Counting the levels of a sum of two powers

In the continuum in three dimensions, H = −∇² + V(r) (ħ = 1, mass ½), with V(r) = r² − 0.2/r^(3/2). For E = 14, 10 and 7, limit the number N(ℓ) of levels below E with angular momentum ℓ, and the total Σ(2ℓ + 1)N(ℓ).

Limits and their constants are rounded outwards to the digits shown (lower ones down, upper ones up), before being turned into whole counts. The tables' limits and the percentages come from the printed numbers.

In t = ln r, N(ℓ) counts the levels of −d²/dt² − q below −λ², where λ = ℓ + ½ and q = r²(E − V). At E = 14, q = 0.2√r + 14r² − r⁴, which peaks at r ≈ 2.6 and vanishes at 3.75. As q ≤ 49.33 ≤ 7.5², only ℓ ≤ 6 can count (Hardy). Each nodal interval needs its own share of ∫q₊^p dt, where q₊ = max(q, 0) (Bargmann for p = 1, otherwise Glaser–Martin–Grosse–Thirring):
∫q₊ dt ≈ 49.774, times 1/2, gives N ≤ 24.89/λ
∫q₊² dt ≈ 1627.8, times 3/16, gives N ≤ 305.3/λ³
∫q₊⁴ dt ≈ 2713340, times 945/8192, gives N ≤ 313100/λ⁷
∫√q₊ dt ≈ 11.906, times 2/π, gives N ≤ 7.58, as V is monotonic (Calogero–Cohn)
Solvable wells in t, with y ∝ r^b, give both limits. Morse's c + A(2y − y²) has ⌈(√A − √(λ² − c))/|b| − ½⌉ levels. A negative count means none. Interval arithmetic proves:
(a) Aimed at ℓ = 0, y = (r/2.6)² allows q ≥ 48(2y − y²), so N ≥ ⌈2.964 − λ/2⌉.
(b) Aimed at ℓ = 0, y = (r/2.8)² allows q ≤ 0.14 + 55(2y − y²), so N ≤ ⌈3.209 − √(λ² − 0.14)/2⌉.
The table has the three integral limits that depend on λ, which are to be rounded down, and the lettered ones, which are to be rounded up. Then come the range that all the limits prove, Calogero and Cohn's included, and the true N from a validated node count.
ℓ | p=1 | p=2 | p=4 | (a) | (b) | proved | N
0 | 49.8 | 2450 | 40100000 | 2.71 | 3.05 | 3–4 | 3
1 | 16.6 | 90.5 | 18400 | 2.21 | 2.49 | 3 | 3
2 | 9.96 | 19.6 | 513 | 1.71 | 1.98 | 2 | 2
3 | 7.12 | 7.13 | 48.7 | 1.21 | 1.47 | 2 | 2
4 | 5.54 | 3.36 | 8.38 | 0.71 | 0.97 | 1 | 1
5 | 4.53 | 1.84 | 2.06 | 0.21 | 0.47 | 1 | 1
6 | 3.83 | 1.12 | 0.64 | −0.29 | −0.03 | 0 | 0
The total, 56, is bracketed by 3 + 9 + 10 + 14 + 9 + 11 = 56 and 4 + 9 + 10 + 14 + 9 + 11 = 57. For ℓ ≤ 6, Bargmann alone allows 319, and all the integrals 150. Numerically, as λ rises from ½, N drops at λ ≈ 2.05, 4.03 and 6.03. These have Σλ ≈ 12.11 and Σλ³ ≈ 293.3, which are 49% and 96% of their Lieb–Thirring limits, 24.89 and 305.3.

At E = 10, q = 0.2√r + 10r² − r⁴, which peaks at r ≈ 2.2 and vanishes at 3.17. As q ≤ 25.3 ≤ 5.5², only ℓ ≤ 4 can count. The integrals are about 25.712, 429.44, 188180 and 8.8127, so N ≤ 12.86/λ, 80.52/λ³, 21710/λ⁷ and 5.62.
(a) Aimed at ℓ = 0, y = (r/2.2)² allows q ≥ 24(2y − y²), so N ≥ ⌈1.949 − λ/2⌉.
(b) Aimed at ℓ = 0, y = (r/2.3)² allows q ≤ 0.1 + 27(2y − y²), so N ≤ ⌈2.099 − √(λ² − 0.1)/2⌉.
ℓ | p=1 | p=2 | p=4 | (a) | (b) | proved | N
0 | 25.8 | 645 | 2780000 | 1.69 | 1.91 | 2 | 2
1 | 8.58 | 23.9 | 1280 | 1.19 | 1.37 | 2 | 2
2 | 5.15 | 5.16 | 35.6 | 0.69 | 0.86 | 1 | 1
3 | 3.68 | 1.88 | 3.38 | 0.19 | 0.36 | 1 | 1
4 | 2.86 | 0.89 | 0.59 | −0.31 | −0.14 | 0 | 0
The total is exactly 2 + 6 + 5 + 7 = 20.

At E = 7, q = 0.2√r + 7r² − r⁴, which peaks at r ≈ 1.9 and vanishes at 2.65. As q ≤ 12.53 ≤ 4.5², only ℓ ≤ 3 can count. The integrals are about 12.901, 105.82, 11347 and 6.5099, so N ≤ 6.451/λ, 19.85/λ³, 1309/λ⁷ and 4.15.
(a) Aimed at ℓ = 0, y = (r/1.8)² allows q ≥ −0.08 + 12(2y − y²), so N ≥ ⌈1.232 − √(λ² + 0.08)/2⌉.
(b) Aimed at ℓ = 0, y = (r/1.9)² allows q ≤ 0.1 + 13(2y − y²), so N ≤ ⌈1.303 − √(λ² − 0.1)/2⌉.
ℓ | p=1 | p=2 | p=4 | (a) | (b) | proved | N
0 | 12.91 | 159 | 168000 | 0.94 | 1.11 | 1–2 | 2
1 | 4.31 | 5.89 | 76.7 | 0.46 | 0.57 | 1 | 1
2 | 2.59 | 1.28 | 2.15 | −0.03 | 0.07 | 0–1 | 1
3 | 1.85 | 0.47 | 0.21 | −0.53 | −0.43 | 0 | 0
The total, 10, is bracketed by 1 + 3 = 4 and 2 + 3 + 5 = 10.